Weighted cluster bounds for the Hubbard model on the stacked Lieb lattice at n = 1

Spin-½ electrons move on an infinite three-dimensional lattice with sites A, B and C in each cell. Each cell's bonds, with the far end's cell offset in brackets, are of three types:
  α: A–B, A–C, B–A(1,0,0), C–A(0,1,0), with t = 1
  β (between layers): A–A(0,0,1), with t = 0.5
  γ (between layers): B–B(0,0,1), C–C(0,0,1), with t = 0.5
Coordination numbers are 6 for A, and 4 for B and C.

  H = −Σ_bonds t T_ij + Σ_sites (U/2) q_i²,

with T_ij = Σ_σ (c†_iσ c_jσ + h.c.) and q_i = n_i − 1. Here U = 4. There is n = 1 electron per site, and e is the ground-state energy per site. How well do clusters of 2 to 8 sites, and stars, bound e from below?

Bounds are rounded outwards (lower ones down, upper ones up), and levels are rounded down unless marked “about”. Unless stated otherwise, gaps and percentages come from the printed numbers.

Single bonds. Sharing each site's terms equally among its bonds writes H as a sum of two-site operators h.
  α, 4 per cell (1 = A, 2 = B): h = −T_12 + (1/3) q_1² + 0.5 q_2². With N = 0 to 4 electrons the lowest levels are 5/6, 5/12 − (1/12)√145 ≥ −0.5868, 5/12 − (1/12)√601 ≥ −1.6263, 5/12 − (1/12)√145 ≥ −0.5868 and 5/6.
  β, 1 per cell (1 = A, 2 = A): h = −0.5 T_12 + (1/3)(q_1² + q_2²). The levels are 2/3, −1/6, 1/3 − (1/3)√10 ≥ −0.7208, −1/6 and 2/3.
  γ, 2 per cell (1 = B, 2 = B): h = −0.5 T_12 + 0.5(q_1² + q_2²). The levels are 1, 0, 0.5 − 0.5√5 ≥ −0.6181, 0 and 1.
The minima add, so e ≥ [4 × (−1.6263) − 0.7208 + 2 × (−0.6181)]/3 ≥ −2.8208.

Stars. Give each site its own terms and half of each of its bonds. Its neighbours then enter through a single orbital 2, with hopping ½√(Σt²).
  A: Σt² = 4 × 1² + 2 × 0.5², so h = −√1.125 T_12 + 2 q_1², with lowest levels 2, 1 − 0.25√34 ≥ −0.4578, 1 − 0.5√22 ≥ −1.3453, 1 − 0.25√34 ≥ −0.4578 and 2 for N = 0 to 4.
  B and C: Σt² = 2 × 1² + 2 × 0.5², so h = −√0.625 T_12 + 2 q_1², with lowest levels 2, 1 − 0.25√26 ≥ −0.2748, 1 − 0.5√14 ≥ −0.8709, 1 − 0.25√26 ≥ −0.2748 and 2 for N = 0 to 4.
So e ≥ [−1.3453 + 2 × (−0.8709)]/3 ≥ −1.0291.

Upper bounds come from trial states. Uncorrelated sites, filled at random so as to minimize just the on-site terms, have energy 0. A Hartree–Fock state in a doubled cell (local spins up to 0.38, hardly any net spin) gives e ≤ −0.6684. Separate rods holding 5/7 of the bonds, in matrix-product states of bond dimension 50, give e ≤ −0.5303. A gap is the distance from a lower bound to −0.6684, relative to the energy 0.6684 gained over the uncorrelated sites.

Anderson's clusters. Averaging a ground state over the lattice's symmetries keeps its energy and gives equivalent terms equal means. The equivalent sites are B ~ C. So if a cluster operator h has the same total coefficient, for each type of term, as one cell of H, then 3e = ⟨h⟩, which is at least the lowest level λ of h over all sectors of particle number and Sᶻ. Particle–hole symmetry makes a chemical potential unnecessary. A cluster's means refer to the lowest state of h, or to a mixture if there are several. Several clusters (I, II, …) may share h, and then their λ add. In equal sharing, each of them counts once for every symmetric copy that it has per cell. The table gives the lower bound on e when each total is shared equally, and when the shares are optimized. Sites are named by position, so B100 is site B of cell (1,0,0).
row | sites | shape | bonds | largest sector | equal weights | optimized | gap | seconds
(a) | A000 B000 A001; A000 B000 B001 | path; path | 1α 1β; 1α 1γ | 9 | −2.2128 | −2.0093 | 201% | 0.1
(b) | A000 B000 A001 B001 | 4-ring | 2α 1β 1γ | 36 | −1.8693 | −1.8693 | 180% | <0.1
(c) | A000 B000 C000 A001 B001 | 4-ring, one dangling site | 3α 1β 1γ | 100 | −1.5263 | −1.4163 | 112% | 0.2
(d) | A000 B000 A001 B001 B002 | 4-ring, one dangling site | 2α 1β 2γ | 100 | −2.0261 | −1.8618 | 179% | 0.2
(e) | A000 B000 C000 A001 B001 C001 | two 4-rings | 4α 1β 2γ | 400 | −1.4022 | −1.4022 | 110% | 0.1
(f) | A000 B000 A001 B001 B002 A101 | 4-ring, two dangling sites | 3α 1β 2γ | 400 | −1.5909 | −1.2931 | 93% | 0.6
(g) | B010 B011 C100 C101 A110 B110 A111 | two 4-rings, one dangling site | 5α 1β 2γ | 1225 | −1.2691 | −1.1980 | 79% | 1
(h) | A000 B000 A001 B001 B002 A100 A101 | two 4-rings, one dangling site | 4α 2β 2γ | 1225 | −1.4282 | −1.2769 | 91% | 1
(i) | B010 B011 C100 C101 A110 B110 A111 B111 | three 4-rings | 6α 1β 3γ | 4900 | −1.1827 | −1.1827 | 77% | 2
(j) | B000 A001 B001 A002 B002 B003 A101 A102 | two 4-rings, two dangling sites | 4α 2β 3γ | 4900 | −1.5048 | −1.2746 | 91% | 4
With equal weights (d), (f), (h) and (j) each lose to some smaller cluster. At equal size, optimized (f) beats (e) despite having fewer bonds. No row reaches the star bound.

Number the sites as listed, from 1. Row (a) has bonds α 12, β 13 in I and α 12, γ 23 in II. Its optimized weights round to
  h on I = −1.33 T_12 − 0.5 T_13 + 1.15 q_1² − 0.01 q_3² + 0.82 q_2².
  h on II = −2.67 T_12 − T_23 + 0.86 q_1² + 3.19 q_2² − 0.01 q_3².
With 0, 1, 2, … electrons the lowest levels are about 1.96, −0.42, −2.015, −2.018, −2.015, −0.42, 1.96 on I; 4.04, −1.04, −4.008, −4.012, −4.008, −1.04, 4.04 on II. The proved minima give e ≥ [−2.0178 − 4.0117]/3 ≥ −2.0099. A separate certificate, not shown, has less rounded coefficients, and its own minima over all particle numbers give −2.0093.

Row (c) has bonds α 12 13 45, β 14, γ 25. Its optimized weights round to
  h = −2.09 T_12 − 1.32 T_13 − 0.59 T_45 − 0.5 T_14 − T_25 + 2.17 q_1² − 0.17 q_4² + 2.21 q_2² + 0.53 q_3² + 1.26 q_5².
The levels are about 6.00, 1.32, −2.12, −3.49, −4.247, −4.249, −4.247, −3.49, −2.12, 1.32, 6.00. The proved minimum gives e ≥ −4.2489/3 = −1.4163.

Row (f) has bonds α 12 34 46, β 13, γ 24 45. Its optimized weights round to
  h = −0.29 T_12 − 2.07 T_34 − 1.64 T_46 − 0.5 T_13 − 0.62 T_24 − 0.38 T_45 + 0.51 q_1² + 1.06 q_3² + 0.43 q_6² − 0.08 q_2² + 4.08 q_4².
The levels are about 6.00, 0.36, −2.64, −3.39, −3.876, −3.877, −3.880, −3.877, −3.876, −3.39, −2.64, 0.36, 6.00. The proved minimum gives e ≥ −3.8803/3 ≥ −1.2935. A separate certificate with less rounded coefficients gives −1.2931.

Row (g) has bonds α 15 27 35 47 56, β 57, γ 12 34. In its certificate, h is the sum over rows of the coefficient times the average of the operators.
operators | equal share | mean at equal shares (uncertified) | optimized coefficient, rounded
T_ij on α bonds, total −4:
  T_15, T_35 | 2/5 | 1.05 | −2.62
  T_27, T_47 | 2/5 | 1.26 | −0.48
  T_56 | 1/5 | 1.11 | −0.9
q_i² on A, total 2:
  q_5² | 1/2 | 0.36 | 2.12
  q_7² | 1/2 | 0.33 | −0.12
q_i² on B and C, total 4:
  q_1², q_3² | 2/5 | 0.28 | 2.57
  q_2², q_4² | 2/5 | 0.30 | 1.19
  q_6² | 1/5 | 0.19 | 0.24
The terms that leave no choice add −0.5 T_57 − (T_12 + T_34)/2.
The levels are about 6.00, 2.18, −0.58, −1.81, −2.67, −3.24, −3.592, −3.594, −3.592, −3.24, −2.67, −1.81, −0.58, 2.18, 6.00. The proved minimum gives e ≥ −3.5939/3 ≥ −1.1980. Equal weights let ⟨T_27⟩ exceed ⟨T_15⟩ by 0.21, and the optimum brings both to about 1.06.

Reweighting (g) gains 0.0711, or 12% of its gap at equal weights. By the unrounded bounds of separate runs, reweighting only T_ij gives 28% of that gain and only q_i² gives 22%.

The gap 0.5296 of (g) splits among the terms of H by the difference of their uncertified means:
term | coefficient per site | mean in the bound | in the best trial state | part of the gap
T_ij on α bonds | −4/3 | 1.0627 | 0.7477 | 0.4200
T_ij on β bonds | −1/6 | 0.2063 | 0.2127 | −0.0011
T_ij on γ bonds | −1/3 | 1.0220 | 0.3730 | 0.2163
q_i² on A | 2/3 | 0.3449 | 0.3155 | −0.0196
q_i² on B and C | 4/3 | 0.2730 | 0.2085 | −0.0860

Result: −1.0291 ≤ e ≤ −0.6684, a gap of 54%. The lower bound comes from the stars, as worked above.